The lowest Pᵉ level of four bosons on a centre of charge 4: Temple's bound with correlated Gaussians

Four identical spinless bosons of unit mass and charge −1 move around a fixed charge Z = 4. In the continuum and in atomic units, H = Σᵢ(pᵢ²/2 − 4/rᵢ) + Σᵢ<ⱼ 1/rᵢⱼ. The sector Pᵉ has L = 1 and even parity, with multiplets at E₁ ≤ E₂ ≤ …. Enclose E₁.

Bounds and ranges are rounded outwards (lower ends down, upper ends up), with c, η and U rounded up, and ρ − U down. The tables' gaps and shares come from the printed numbers.

Without repulsion Pᵉ begins with 1s²2p3p at −18.8889; 1s²2p4p at −18.5. With hydrogenic orbitals of charge ζ, the repulsion in 1s²2p3p Pᵉ is, in Slater integrals, F⁰(1s,1s) + 2F⁰(1s,2p) + 2G¹(1s,2p)/3 + 2F⁰(1s,3p) + 2G¹(1s,3p)/3 + F⁰(2p,3p) − F²(2p,3p)/5 − G⁰(2p,3p) + G²(2p,3p)/5 ≈ (5/8 + 118/243 + 224/6561 + 1783/8192 + 297/32768 + 0.09394 − 2022/390625 − 0.009909 + 0.002265)ζ ≤ 1.4526ζ. So E₁ ≤ (85/72)(ζ² − 8ζ) + 1.4526ζ, or −13.525 at ζ = 3.38. Temple's inequality needs a proved ρ ≤ E₂ above the trial energy U, and −18.5 falls 5.0 short of this one. Bazley's inequality 1/r₁₂ ≥ P(P r₁₂ P)⁻¹P gives solvable Hamiltonians below H, where P projects on pairs from a set of hydrogenic and compact Slater-type orbitals. All omitted orbitals of each l are lowered to the first of them (marked ≥) and feel no repulsion, so the lowest state that uses one is infinitely degenerate, and caps every bound.
orbitals | states | cap (core + omitted orbitals) | E₁ ≥ | E₂ ≥
no repulsion | – | – | −18.8889 | −18.5
1s, 2p–4p | 21 | S + ≥3d, ≥3d at −15.9382 | −15.9382 | −15.9382
1s, 2p–6p, 3d–4d, 4f + 2 compact | 1089 | P° + ≥7p at −14.5392 | −14.5392 | −14.5392
1s, 2p–6p, 3d–4d, 4f + 5 compact | 2655 | P° + ≥7p at −14.4136 | −14.4136 | −14.4136
1s, 2p–8p, 3d–5d, 4f–5f, 5g + 5 compact | 10242 | P° + ≥9p at −14.3482 | −14.3482 | −14.3482
1s, 2p–8p, 3d–5d, 4f–5f, 5g + 9 compact | 21818 | P° + ≥9p at −14.3042 | −14.3042 | −14.3042
1s, 2p–10p, 3d–5d, 4f–5f, 5g + 14 compact | 58082 | P° + ≥11p at −14.2531 | −14.2672 | −14.2531
The best U will be about −14.2259, above every entry for E₂. We take ρ = −14.191, which is below the continuum (see the end), but isn't proved to be below E₂. So each lower bound in the next table is on the highest level E under ρ, which may not be E₁.

Let ψ be a normalized sum of Gaussians exp(−Σ aᵢⱼ rᵢ·rⱼ) times one component of u × v, with u and v linear in the rᵢ, projected on Pᵉ. Put U = ⟨H⟩, R = (H − U)ψ and σ = ‖R‖. No spectrum lies between E and ρ, so ⟨(H − E)(H − ρ)⟩ ≥ 0, which is Temple's E ≥ U − σ²/(ρ − U). Gaussians lack cusps, so it can pay to discount R at high momenta. Inserting a weight 1/(H + c) > 0 replaces σ² by (ρ + c)⟨R,(H + c)⁻¹R⟩. Split H into kinetic and potential energy, T + V. In this sector H ≥ −14.2672, so a dilation gives 0.93T + V ≥ −14.2672/0.93. Hence H + c ≥ 0.07(T + 4) for c = 15.63 ≥ 0.07 × 4 + 14.2672/0.93. As (ρ + c)/0.07 ≤ 20.6, the weighted bound is E ≥ U − 20.6η/(ρ − U), for any η ≥ ⟨R,(T + 4)⁻¹R⟩. In ball arithmetic, with gaps relative to a binding energy of about 0.0795:
Gaussians | U | ρ − U | σ² | Temple | η | weighted | its gap | seconds
1 | −12.78 | not positive | 135 | no bound | 1.35 | no bound | – | 0.1
8 | −14.191760 | 7.60×10⁻⁴ | 44.1 | −58041 | 0.0302 | −833 | 1.0×10⁶% | 1.3
30 | −14.2233 | 0.0323 | 15.0 | −479 | 0.00160 | −15.25 | 1300% | 8.3
80 | −14.22564 | 0.0346 | 6.29 | −197 | 3.00×10⁻⁴ | −14.405 | 226% | 34
200 | −14.225963 | 0.0349 | 2.52 | −86.5 | 3.37×10⁻⁵ | −14.2459 | 25% | 190
450 | −14.2259965 | 0.0349 | 0.745 | −35.6 | 3.85×10⁻⁶ | −14.22827 | 2.9% | 900

To get η, use 1/(T + 4) ≤ 2.61 Σ t·exp(−tT) over t = 0.1, 0.01, …. For three of the bases, here is ⟨R,exp(−tT)R⟩ with its rounded share of the sum. At all smaller t it's replaced by σ².
t | eight Gaussians | 80 Gaussians | 450 Gaussians
0.1 | 0.0211 (18%) | 1.88×10⁻⁴ (16%) | 2.98×10⁻⁶ (20%)
0.01 | 0.439 (38%) | 0.00364 (32%) | 4.80×10⁻⁵ (33%)
0.001 | 3.23 (28%) | 0.0306 (27%) | 3.42×10⁻⁴ (23%)
10⁻⁴ | 13.5 (12%) | 0.152 (13%) | 0.00169 (11%)
10⁻⁵ | – | 0.668 (5.8%) | 0.00731 (5.0%)
10⁻⁶ | – | – | 0.0287 (1.9%)
the rest | 44.1 (4.2%) | 6.29 (6.1%) | 0.745 (5.6%)

The last bound loses 20.6 × 3.85×10⁻⁶/0.0349 = 0.00227, where Temple's loses 0.745/0.0349 = 21.3. Down the ladder the residual's effective kinetic energy σ²/η runs 100, 1500, 9400, 21000, 75000, 190000, against ⟨T⟩ ≈ 14.2. The earlier U lie 1.1, 1.1, 1.7, 1.2 and 0.99 times their η above the last U, whereas the bound has to allow for an error of 590η.

Without a hypothesis we have only −14.2672 ≤ E₁ ≤ −14.2259965. Either E₁ ≥ −14.22827, or a second Pᵉ level lies below −14.191. A core with L = 0 and even parity can't couple with a free boson to Pᵉ. The Pᵉ continuum starts at the lowest P° level of three bosons, which a separate calculation puts in [−14.147, −14.146]. So E₁ is bound by 0.078 to 0.122. Uncertified, ψ has ⟨rᵢ⟩ = 3.092, ⟨rᵢⱼ⟩ = 5.548, ⟨1/rᵢ⟩ = 2.0009 and ⟨1/rᵢⱼ⟩ = 0.5936, so ⟨V⟩ = −16 × 2.0009 + 6 × 0.5936 ≈ −28.45.

The same method at other charges:
Z | ρ without repulsion | ρ with Bazley's | Gaussians | U | η | weighted
6 | −41.625 | −34.733 | 450 | −34.9473369 | 5.71×10⁻⁶ | −34.94856
10 | −115.625 | −103.53 | 450 | −104.703599 | 1.06×10⁻⁵ | −104.70514
18 | −374.625 | −352.14 | 450 | −357.533702 | 4.52×10⁻⁵ | −357.53786